Three proposed lower bounds for three attracting masses, 1, 3 and 5

In the 3D continuum (ħ = 1), three particles with masses 1, 3 and 5 have
H = p₁²/2 + p₂²/6 + p₃²/10 − 1/r₁₂ − 5/r₁₃ − 5/r₂₃.
E is the bottom of the spectrum at zero total momentum.
Test these claims.
(a) The local energy of exp(−3r₁₂/8 − 25r₁₃/12 − 75r₂₃/16) is at least its value for a large triangle, where the 1/r terms vanish and no cosine exceeds 1: E ≥ (−3/8 − 125/12 − 375/16 − 25/8 − 75/32 − 125/16)/4.
(b) Give the pairs 4/9, 2/3 and 8/9 of their own relative kinetic energy, which divides their ground states by those numbers: E ≥ −(3/8)/(4/9) − (125/12)/(2/3) − (375/16)/(8/9).
(c) E is concave in the inverse masses and couplings, so they may be replaced by their means, 23/45 and 11/3. Hall and Post's bound then gives E ≥ −(9/8)·(11/3)²/(23/45).

Final and intermediate bounds are rounded outwards (lower ones down, upper ones up) unless marked otherwise, with their coefficients rounded in the safe direction. Gaps come from the printed bounds.

1. A trial state. Any state's mean energy bounds E from above. Put r₁₂ = x + y, r₁₃ = x + z, r₂₃ = y + z, with volume r₁₂r₁₃r₂₃ dx dy dz. For the weight exp(−αx − βy − γz), let Π = αβγ. In units of 1/Π³, the overlap (the integral of 1) is 2(α + β + γ)(αβ + αγ + βγ) − 4Π, and the integral of 1/r₁₂ is 2α²β² + (α + β + γ)Π. By parts, ψ = e^(−F) has ⟨p²⟩ = ⟨∇²F⟩/2. Take ψ = exp(−r₁₂/2 − 3r₁₃/2 − 7r₂₃/2).
ψ² has (α, β, γ) = (4, 8, 10), Π = 320 and overlap 2·22·152 − 4·320 = 5408. 1/r₁₂ gives 2·32² + 7040 = 9088, 1/r₁₃ gives 2·40² + 7040 = 10240 and 1/r₂₃ gives 2·80² + 7040 = 19840.
Then p₁² gives (1/2)·9088 + (3/2)·10240 = 19904, p₂² gives (1/2)·9088 + (7/2)·19840 = 73984 and p₃² gives (3/2)·10240 + (7/2)·19840 = 84800. The kinetic energy is (1/2)·19904 + (1/6)·73984 + 0.1·84800 = 92288/3 and the net attraction is 9088 + 5·10240 + 5·19840 = 159488.
Multiplying the exponents by λ gives ⟨H⟩ ≤ 5.6884λ² − 29.491λ. At λ ≈ 2.592, E ≤ −29.491²/(4·5.6884) ≤ −38.22.

2. A bound that holds. Each of these momenta is conjugate to its pair's separation, and is squared using p₁ + p₂ + p₃ = 0:
k₁₂ = 0.8p₁ − p₂/5, k₁₂² = 0.8p₁² + p₂²/5 − 0.16p₃²
k₁₃ = 0.9p₁ − p₃/10, k₁₃² = 0.9p₁² − 0.09p₂² + p₃²/10
k₂₃ = 3p₂/4 − p₃/4, k₂₃² = −3p₁²/16 + 3p₂²/4 + p₃²/4
The kinetic energy is at least 0.102k₁₂² + 0.518k₁₃² + 0.257k₂₃², term by term:
p₁²: 0.8·0.102 + 0.9·0.518 − (3/16)·0.257 ≤ 1/2
p₂²: 0.2·0.102 − 0.09·0.518 + (3/4)·0.257 ≤ 1/6
p₃²: −0.16·0.102 + 0.1·0.518 + (1/4)·0.257 ≤ 0.1
As ak² − g/r ≥ −g²/(4a), E ≥ −(1/0.102 + 25/0.518 + 25/0.257)/4 ≥ −38.84.

3. The claims.
(a) comes to −11.88 (rounded down), and is false: the trial state lies at least 26.34 below it. Those exponents are half the cusp values, so −1/(2r₁₂) − 5/(2r₁₃) − 5/(2r₂₃) is left over and the local energy has no lower bound.
(b) comes to −42.84 (rounded down), and is sound. At zero total momentum the pairs' kinetic energies add up to the total with the weights (mᵢ + mⱼ)/9, which are 4/9, 2/3 and 8/9.
(c) comes to −29.60 (rounded down), and is false: the trial state lies at least 8.62 below it. Concavity runs the other way: the symmetric system is the mean of the six relabellings of this one, so its energy is at least E.

Result: −38.84 ≤ E ≤ −38.22. Relative to the trial state's total binding, 38.22, the gaps are 1.6% (shared kinetic energy) and 12.1% (claim (b)).